Anharmonic zero-point energy of MgI₂

In dimensionless normal coordinates q ∈ ℝ⁴, without rotational and Coriolis terms, model MgI₂ by H = Σωᵢ(pᵢ² + qᵢ²)/2 + V₃ + V₄ + 0.008Σqᵢ⁶, with pᵢ = −i∂ᵢ. In cm⁻¹, ω₁ = 454 (Mg–I stretch), ω₂ = 137 (Mg–I stretch), ω₃ = 82 (bend) and ω₄ = 82 (bend), and

V₃ = −25q₁²q₂ − 2.2q₂³ + 14(q₂q₃² + q₂q₄²),
V₄ = 0.72q₁⁴ + 1.2q₁²q₂² − 3.6(q₁²q₃² + q₁²q₄²) + 0.064q₂⁴ − (q₂²q₃² + q₂²q₄²) + 0.79(q₃⁴ + q₄⁴) + 1.6q₃²q₄².

These are the leading terms, rounded, of a fit to B3LYP/def2-TZVPP gradients, and the sextic wall is added by hand. Bound the lowest eigenvalue E. All claims are about this model, not about experiment.

Bounds, including any figure marked "at least", are rounded outwards (lower ones down, upper ones up), and the threshold for t is rounded up. Widths and percentages come from the printed numbers.

The wall is needed. Without it, the potential along q = t(0, −1, 1, 0) is 109.5t² − 11.8t³ − 0.146t⁴, negative beyond t = 8.41, so a wave packet moved out there has arbitrarily low energy.

The harmonic ground state has energy 377.5, plus ¾(0.72 + 0.064 + 1.58) + ¼(1.2 − 7.2 − 2 + 1.6) = 0.173 from V₄ and 0.06 from the wall. So E ≤ 377.733. At second order, V₃'s mean slopes lower this by 1.8²/274 = 0.0118, and its three-quantum states by 0.4839 (0.1628 from q₂q₃²). The result, 377.2373, is no bound.

For polynomials Wᵢ(q), ‖(∂ᵢ + Wᵢ)ψ‖² ≥ 0 says that pᵢ² ≥ ∂ᵢWᵢ − Wᵢ². So E ≥ L if the potential plus Σωᵢ(∂ᵢWᵢ − Wᵢ²)/2 − L is a sum of squares. A semidefinite program finds W and Gram matrices of sizes 10, 6, 6, 2, 6, 2, 2 and 1, which are then made exact and checked. The slack is the distance from L to the best upper bound, 377.2266, relative to the 0.506 by which the harmonic state lies above that.

terms in Wᵢ | coefficients | L | slack | time
linear | 5 | 234.3 | 28200% | 200 ms
linear, and qᵢ², qᵢ³ | 10 | 349.3 | 5520% | 100 ms
any quadratic (without qᵢ³) | 12 | 284.2 | 18400% | 200 ms
cubic in qᵢ and one other mode | 28 | 377.160 | 13% | 200 ms
any cubic | 28 | 377.160 | 13% | 100 ms

Ritz's method gives E ≤ 377.715 with up to 2 quanta (15 states), 377.2288 with up to 4 quanta (70 states), 377.2268 with up to 6 quanta (210 states) and 377.2266 with up to 14 quanta (3060 states).

The last certificate's largest terms are

W₁ ≈ 0.9991q₁ − 0.0473q₁q₂ − 0.0047q₁q₃² − 0.0047q₁q₄² + 0.0015q₁³
W₂ ≈ 0.9993q₂ + 0.0566q₃² + 0.0566q₄² − 0.049 − 0.0257q₁²
W₃ ≈ 1.0009q₃ + 0.0759q₂q₃ − 0.0154q₁²q₃ + 0.0071q₃³ + 0.0069q₃q₄²
W₄ ≈ 1.0009q₄ + 0.0759q₂q₄ − 0.0154q₁²q₄ + 0.0071q₄³ + 0.0069q₃²q₄

To first order, 14q₂q₃² calls for 2·14/301 = 0.093 as the coefficient of q₂q₃ in W₃; the optimum has 0.076. The dual program is a relaxation: it minimizes the energy over moments of q that obey just these inequalities. The next table gives the fall in L when one Wᵢ alone is kept linear, and uncertified moments for linear W / cubic W / the best Ritz state.

mode | loss | ⟨q⟩ | ⟨q²⟩ | ⟨q⁴⟩
1 (454) | 63 | 0 | 0.793 / 0.502 / 0.502 | 89.45 / 0.73 / 0.76
2 (137) | 14 | −0.019 / 0.013 / 0.013 | 0.859 / 0.506 / 0.506 | 33.60 / 0.77 / 0.77
3 (82) | 0.33 | 0 | 0.799 / 0.500 / 0.498 | 43.90 / 0.66 / 0.74
4 (82) | 0.33 | 0 | 0.799 / 0.500 / 0.498 | 43.90 / 0.66 / 0.74

Of the first row's slack, the second row (one-mode terms) removes 80%, and the fourth (those and pairs of modes) 99.953%. For this model of MgI₂, 377.160 ≤ E ≤ 377.2266, a width of 0.018% of E. The harmonic value 377.5 is too high by at least 0.27, and the second-order one is too high by at least 0.010. With the wall raised from 0.008, the same methods give [377.258, 377.347] (width 0.089) at 0.024 and [377.51, 377.76] (width 0.25) at 0.08.

Gaps and ratios use the printed bounds unless stated. Intermediate decimals and uncertified values are each rounded from full precision, but the second-order result uses the printed terms. The final lower bound is the row 'any cubic', and needs its whole certificate, not just the terms printed.